Which solvable potential comes closest to the Cornell potential for bottom–charm mesons?

In the continuum in three dimensions, H = −0.4∇² + V(r), in GeV and GeV⁻¹, for a reduced mass of 1.25, with V(r) = −0.6/r + 0.15r. With n radial nodes, bound the levels (n = 0, ℓ = 0), (n = 1, ℓ = 0), (n = 0, ℓ = 2) and (n = 1, ℓ = 1) by pointwise comparison with solvable potentials. Errors, in brackets, are relative to the kinetic energy.

Bounds are rounded outwards (lower ones down, upper ones up). Errors and the gap come from the printed numbers.

Let U be V plus the centrifugal term. If U − W ≥ c everywhere, min–max puts each level above c plus W's level, and U − W ≤ c puts it below. Each c is proved in interval arithmetic, for rounded parameters. Only some of the forms tried are listed. On each side the last is the best, leaving aside any that barely improves on a simpler one. Errors are measured from the middle of the node count's interval.

For n = 0, ℓ = 0, U = −0.6/r + 0.15r, and a validated node count gives 0.0176 < E < 0.0177, with a kinetic energy near 0.406.
- The Coulomb form, W = 0.4[s(s − 1)/r² − b/r], has the level 0.4[−b²/(2n + 2s)²]. With s = 1 and b = 1.91: W = −0.764/r and U − W ≥ 0.3136, tightest at r ≈ 1.0. Adding 0.4[−(1.91/2)²] ≈ −0.3648 gives E ≥ −0.052 (17%).
- From below, the search found no gain from moving s away from 1 in the Coulomb form.
- The oscillator form, W = 0.4[s(s − 1)/r² + b²r²], has the level 0.4[b(4n + 2s + 1)]. With s = 1 and b = 0.506: W = 0.1024144r² and U − W ≤ −0.3938, tightest at r ≈ 1.7. Adding 0.4[0.506·3] ≈ 0.6072 gives E ≤ 0.214 (48%).
- The trigonometric Rosen–Morse form, W = 0.4[s(s − 1)α²/sin²(αr) − bα cot(αr)], has the level 0.4[−b²/(2n + 2s)² + α²(n + s)²] inside a wall at π/α. With α = 0.67, s = 1.02 and b = 1.63: W = 0.003663024/sin²(0.67r) − 0.43684 cot(0.67r) and U − W ≤ 0.0994, tightest at r ≈ 0.36 and 1.8. Adding 0.4[0.6834² − (1.63/2.04)²] ≈ −0.0686 gives E ≤ 0.031 (3.3%).
- From above, the search found no gain from moving s away from 1 in the oscillator form.
The gap is 20%. This is how far the two best curves lie from U:
r | 0.3 | 0.68 | 1.3 | 2.2 | 3.2
probability inside r | 2% | 15% | 50% | 86% | 98%
Coulomb, below | 0.278 | 0.030 | 0.008 | 0.091 | 0.218
trigonometric Rosen–Morse, above | 0.002 | 0.007 | 0.004 | 0.003 | 0.094

For n = 1, ℓ = 0, U = −0.6/r + 0.15r, and a validated node count gives 0.5712 < E < 0.5713, with a kinetic energy near 0.394.
- Coulomb, with s = 1 and b = 3.47: W = −1.388/r and U − W ≥ 0.6876, tightest at r ≈ 2.3. Adding 0.4[−(3.47/4)²] ≈ −0.3010 gives E ≥ 0.386 (47%).
- The Pöschl–Teller form, W = 0.4[α²s(s − 1)/sinh²(αr) − α²b(b + 1) sech²(αr)], has the level 0.4[−α²(b − s − 2n)²] if b > s + 2n. With α = 0.47, s = 0.67 and b = 3.77: W = −0.019536396/sinh²(0.47r) − 1.588969044 sech²(0.47r) and U − W ≥ 0.5767, tightest at r ≈ 0.30 and 3.5. Adding 0.4[−(0.47·1.1)²] ≈ −0.1069 gives E ≥ 0.469 (26%).
- Oscillator, with s = 1 and b = 0.256: W = 0.0262144r² and U − W ≤ 0.034, tightest at r ≈ 3.7. Adding 0.4[0.256·7] ≈ 0.7168 gives E ≤ 0.751 (46%).
- Trigonometric Rosen–Morse, with α = 0.45, s = 1.13 and b = 2.17: W = 0.0118989/sin²(0.45r) − 0.3906 cot(0.45r) and U − W ≤ 0.3464, tightest at r ≈ 0.48 and 4.0. Adding 0.4[0.9585² − (2.17/4.26)²] ≈ 0.2637 gives E ≤ 0.611 (10%).

For n = 0, ℓ = 2, U = −0.6/r + 0.15r + 2.4/r², and a validated node count gives 0.70665 < E < 0.70666, with a kinetic energy near 0.360.
- Coulomb, with s = 3 and b = 5.49: W = 2.4/r² − 2.196/r and U − W ≥ 0.9785, tightest at r ≈ 3.3. Adding 0.4[−(5.49/6)²] ≈ −0.3349 gives E ≥ 0.643 (18%).
- Pöschl–Teller, with α = 0.17, s = 2.59 and b = 10: W = 0.047605236/sinh²(0.17r) − 1.2716 sech²(0.17r) and U − W ≥ 1.33719, tightest at r ≈ 2.3 and 4.6. Adding 0.4[−(0.17·7.41)²] ≈ −0.63474 gives E ≥ 0.7024 (1.2%).
- Oscillator, with s = 3 and b = 0.258: W = 2.4/r² + 0.0266256r² and U − W ≤ 0.0284, tightest at r ≈ 3.7. Adding 0.4[0.258·7] ≈ 0.7224 gives E ≤ 0.751 (12%).
- Trigonometric Rosen–Morse, with α = 0.28, s = 3.56 and b = 5.3: W = 0.285802496/sin²(0.28r) − 0.5936 cot(0.28r) and U − W ≤ 0.53564, tightest at r ≈ 2.3 and 4.5. Adding 0.4[0.9968² − (5.3/7.12)²] ≈ 0.17580 gives E ≤ 0.7115 (1.3%).

For n = 1, ℓ = 1, U = −0.6/r + 0.15r + 0.8/r², and a validated node count gives 0.8275 < E < 0.8276, with a kinetic energy near 0.409.
- Coulomb, with s = 2 and b = 5.54: W = 0.8/r² − 2.216/r and U − W ≥ 0.9846, tightest at r ≈ 3.3. Adding 0.4[−(5.54/6)²] ≈ −0.3410 gives E ≥ 0.643 (45%).
- Pöschl–Teller, with α = 0.19, s = 1.58 and b = 9.16: W = 0.013232816/sinh²(0.19r) − 1.343867264 sech²(0.19r) and U − W ≥ 1.259, tightest at r ≈ 1.3 and 5.2. Adding 0.4[−(0.19·5.58)²] ≈ −0.4496 gives E ≥ 0.809 (4.5%).
- Oscillator, with s = 2 and b = 0.224: W = 0.8/r² + 0.0200704r² and U − W ≤ 0.1353, tightest at r ≈ 4.5. Adding 0.4[0.224·9] ≈ 0.8064 gives E ≤ 0.942 (28%).
- Trigonometric Rosen–Morse, with α = 0.31, s = 2.42 and b = 4.1: W = 0.132095216/sin²(0.31r) − 0.5084 cot(0.31r) and U − W ≤ 0.541, tightest at r ≈ 1.3 and 5.2. Adding 0.4[1.0602² − (4.1/6.84)²] ≈ 0.3059 gives E ≤ 0.847 (4.8%).

By these comparisons, the step from (n = 1, ℓ = 0) up to (n = 0, ℓ = 2) is between 0.09 and 0.25, which proves their order.